A moment bootstrap for the extended Hubbard model on a chain with four-rings, hexagons and six sites per cell at n = 1

Spin-½ electrons move on an infinite one-dimensional lattice with sites A, B, C, D, E and F in each cell. Each cell's bonds, with the far end's cell offset in brackets, are of four types:
  α: A–D, C–F, D–A(1), F–C(1)
  β: B–C, D–E
  γ: B–E
  δ: C–D
Coordination numbers are 2 for A, B, E and F, and 4 for C and D.

  H = Σ_bonds [−t T_ij + V q_i q_j] + Σ_sites (U/2) q_i²,

with T_ij = Σ_σ (c†_iσ c_jσ + h.c.) and q_i = n_i − 1. Here t = 1, V = 0.5 and U = 6. There is n = 1 electron per site, and e is the ground-state energy per site. Which families of operators raise the lower bound on e most?

Bounds on e are rounded outwards (lower ones down, upper ones up). Gaps and percentages come from the rounded bounds.

For any operators O_a, the matrix ⟨O_a† O_b⟩ is positive semidefinite. The expectation values (moments) of a ground state averaged over the symmetries of H, particle–hole included, obey this. So the least energy of all symmetric moments that do, and that have the given density, is a lower bound, which a sum of squares certifies. Sites are named by position, so B1 is site B of cell 1. The equations of motion
  [c↑(A1), H] = −[c↑(D0) + c↑(D1)] + 6(n↓(A1) − ½) c↑(A1) + 0.5 [q(D0) + q(D1)] c↑(A1),
  [c↑(B0), H] = 6(n↓(B0) − ½) c↑(B0) − [c↑(C0) + c↑(E0)] + 0.5 [q(C0) + q(E0)] c↑(B0),
  [c↑(C1), H] = −[c↑(F0) + c↑(B1) + c↑(D1) + c↑(F1)] + 6(n↓(C1) − ½) c↑(C1) + 0.5 [q(F0) + q(B1) + q(D1) + q(F1)] c↑(C1)
suggest which O to try.

Positive density matrices on single bonds, kept throughout, give e ≥ −1.7441. At that optimum the amplitudes g = ⟨c†_i↑ c_j↑⟩ around site C have Σg² = 4 × 0.458² ≈ 0.839, above Pauli's limit ⟨n↑⟩(1 − ⟨n↑⟩) = 0.500 × 0.500 ≈ 0.250. Operators are taken from windows: those of radius 0 to 3, counted in bonds, around the site C0 hold 1, 5, 10 and 16 sites. Taking as O every c_i and c†_i in the largest window gives −1.1673. That optimum has Σg² = 3 × 0.2615² + 0.1790² ≈ 0.237. The site is empty, spin up, spin down or doubly occupied with probabilities 0.0369, 0.4631, 0.4631 and 0.0369, for which Cauchy–Schwarz allows 0.4631(√0.0369 + √0.0369)² ≈ 0.068, so no state has these moments. Adding b_iσ = (2n_i,−σ − 1)c_iσ gives −0.7217. With windows of radius 0, 1, 2 and 3 this bound is −1.7441, −0.8988, −0.7316 and −0.7217.

Upper bounds come from trial states. Uncorrelated sites, filled at random so as to minimize just the on-site terms, have energy 0. A Hartree–Fock state (local spins up to 0.44, hardly any net spin) gives e ≤ −0.4462. Matrix-product states of bond dimension 16, 40 and 100 give e ≤ −0.4642, −0.5115 and −0.5217. A gap is the distance from a lower bound to −0.5217, relative to the energy 0.5217 gained over the uncorrelated sites.

Each round now tries every remaining family and keeps the best. One-site operators fill the window of radius 3, and the others that of radius 2, which has 10 bonds. Here a pair i, j is a bond; a triple i, j, k is any three connected sites; l is two bonds from i; S is the spin. Adjoints and all spin components are included. The 4-site ρ is the density matrix of the sites B0 C0 D0 E0 and A0 B0 C0 D0. A ground state also has ⟨[H, O]⟩ = 0, which is tried for number-conserving O of low degree whose equation needs no new moments. Trials above a size limit were skipped. Each entry is the rise of the rounded lower bound, in percent of the distance 0.2000 from −0.7217 to the upper bound, and 0 stands for anything under 0.05.
family | new moments at first | round 1 | round 2 | round 3 | round 4 | round 5 | round 6
{n_i, n_i², S_i, c†_i c_j} | 198 | 17.0 | 8.5 | 0.3 | 0.1 | 0.3 | not tried
{c_i c_i, c_i c_j} | 68 | 0 | 0 | 0 | 0 | 0 | not tried
q_i c_j | 121 | 35.7 | 20.3 | kept | kept | kept | kept
S_i c_j | 147 | 45.2 | kept | kept | kept | kept | kept
c†_i c_j c_j | 117 | 2.6 | 0.7 | 3.4 | 0.9 | 0.7 | kept
S_i S_j | 50 | 0 | 0 | 0 | 0 | 0 | not tried
S_i b_j | 147 | 34.3 | 19.1 | 9.3 | kept | kept | kept
c†_i c_j c_k | 922 | 9.1 | 7.1 | not tried | not tried | not tried | not tried
c_i c_j c_k | 162 | 0 | 0 | 2.4 | 1.0 | 0 | not tried
c†_i c_l | 186 | 0 | 0 | 1.0 | 0.3 | 0 | not tried
c_i c_l | 106 | 0 | 0 | 0.6 | 0.1 | 0 | not tried
S_i c_l | 315 | 13.0 | 7.4 | 7.9 | 6.3 | kept | kept
4-site ρ | 678 | 26.7 | 13.6 | 4.5 | 2.4 | not tried | not tried
⟨[H, O]⟩ = 0 | 0 | no equations | no equations | 0.7 | 0.4 | 0.2 | 0.3
Once q_i c_j is in, the gain from c†_i c_j c_j grows from 0.7% to 3.4%. Once q_i c_j is in, the gain from c_i c_j c_k grows from 0% to 2.4%.

In the ladder each row adds to those above it. The last columns are some uncertified means at one optimum. Sums and limits use their unrounded values.
added | moments | largest matrix | seconds for this solve alone | lower bound | gap | q_i² on A and F | q_i² on C and D | T_ij on α | T_ij on β | S_i·S_j on β | Σg² | its Cauchy–Schwarz limit
bonds only | 27 | 4 | <0.1 | −1.7441 | 234% | 0.300 | 0.300 | 1.832 | 1.832 | −0.525 | 0.839 | 0.210
c_i | 39 | 16 | <0.1 | −1.1673 | 124% | 0.074 | 0.074 | 1.046 | 1.046 | −0.695 | 0.237 | 0.068
b_i | 76 | 32 | <0.1 | −0.7217 | 38% | 0.134 | 0.203 | 0.887 | 0.711 | −0.367 | 0.150 | 0.162
S_i c_j | 223 | 52 | <0.1 | −0.6314 | 21% | 0.152 | 0.220 | 0.885 | 0.613 | −0.220 | 0.139 | 0.172
q_i c_j | 388 | 72 | 0.2 | −0.5909 | 13% | 0.135 | 0.203 | 0.832 | 0.607 | −0.233 | 0.128 | 0.162
S_i b_j | 654 | 92 | 0.4 | −0.5724 | 9.7% | 0.139 | 0.205 | 0.824 | 0.602 | −0.230 | 0.127 | 0.163
S_i c_l | 1277 | 124 | 2 | −0.5599 | 7.3% | 0.140 | 0.204 | 0.825 | 0.563 | −0.198 | 0.122 | 0.162
c†_i c_j c_j | 1596 | 144 | 2 | −0.5586 | 7.1% | 0.139 | 0.203 | 0.824 | 0.563 | −0.199 | 0.122 | 0.162
⟨[H, O]⟩ = 0 | 1596 | 144 | 3 | −0.5581 | 7.0% | 0.139 | 0.203 | 0.827 | 0.554 | −0.202 | 0.121 | 0.162
A spin with four neighbours has Σ_j S_i·S_j ≥ −1.5. In the row 'b_i', site C holds a spin with probability 0.796, which allows −1.194, yet the sum is −1.523. The later rows respect this to 0.01 at that site.

From the bound −0.5581 after round 6, leaving out c_i costs 0.1268; b_i costs 0.1220; q_i c_j costs 0.0249; S_i c_j costs 0.0191; S_i b_j costs 0.0118; S_i c_l costs 0.0115; c†_i c_j c_j costs 0.0015; ⟨[H, O]⟩ = 0 costs 0.0005.

The gap 0.0364 of the best bound splits among the terms of H by the difference of their uncertified means:
term | coefficient per site | mean in the bound | in the best trial state | part of the gap
q_i² on A and F | 1 | 0.1386 | 0.1240 | −0.0146
q_i² on B and E | 1 | 0.1216 | 0.1175 | −0.0041
q_i² on C and D | 1 | 0.2028 | 0.1859 | −0.0169
T_ij on α bonds | −2/3 | 0.8271 | 0.7409 | 0.0575
q_i q_j on α bonds | 1/3 | −0.0668 | −0.0524 | 0.0048
T_ij on β bonds | −1/3 | 0.5536 | 0.5436 | 0.0033
q_i q_j on β bonds | 1/6 | −0.0417 | −0.0348 | 0.0012
T_ij on γ bonds | −1/6 | 0.9726 | 0.9367 | 0.0060
q_i q_j on γ bonds | 1/12 | −0.0749 | −0.0699 | 0.0004
T_ij on δ bonds | −1/6 | 0.5045 | 0.5174 | −0.0022
q_i q_j on δ bonds | 1/12 | −0.0420 | −0.0308 | 0.0009
These approximate parts add up to 0.0363.

Result: −0.5581 ≤ e ≤ −0.5217, a gap of 7.0%. The best mean-field energy found, −0.4462, is too high by 0.0755 to 0.1119.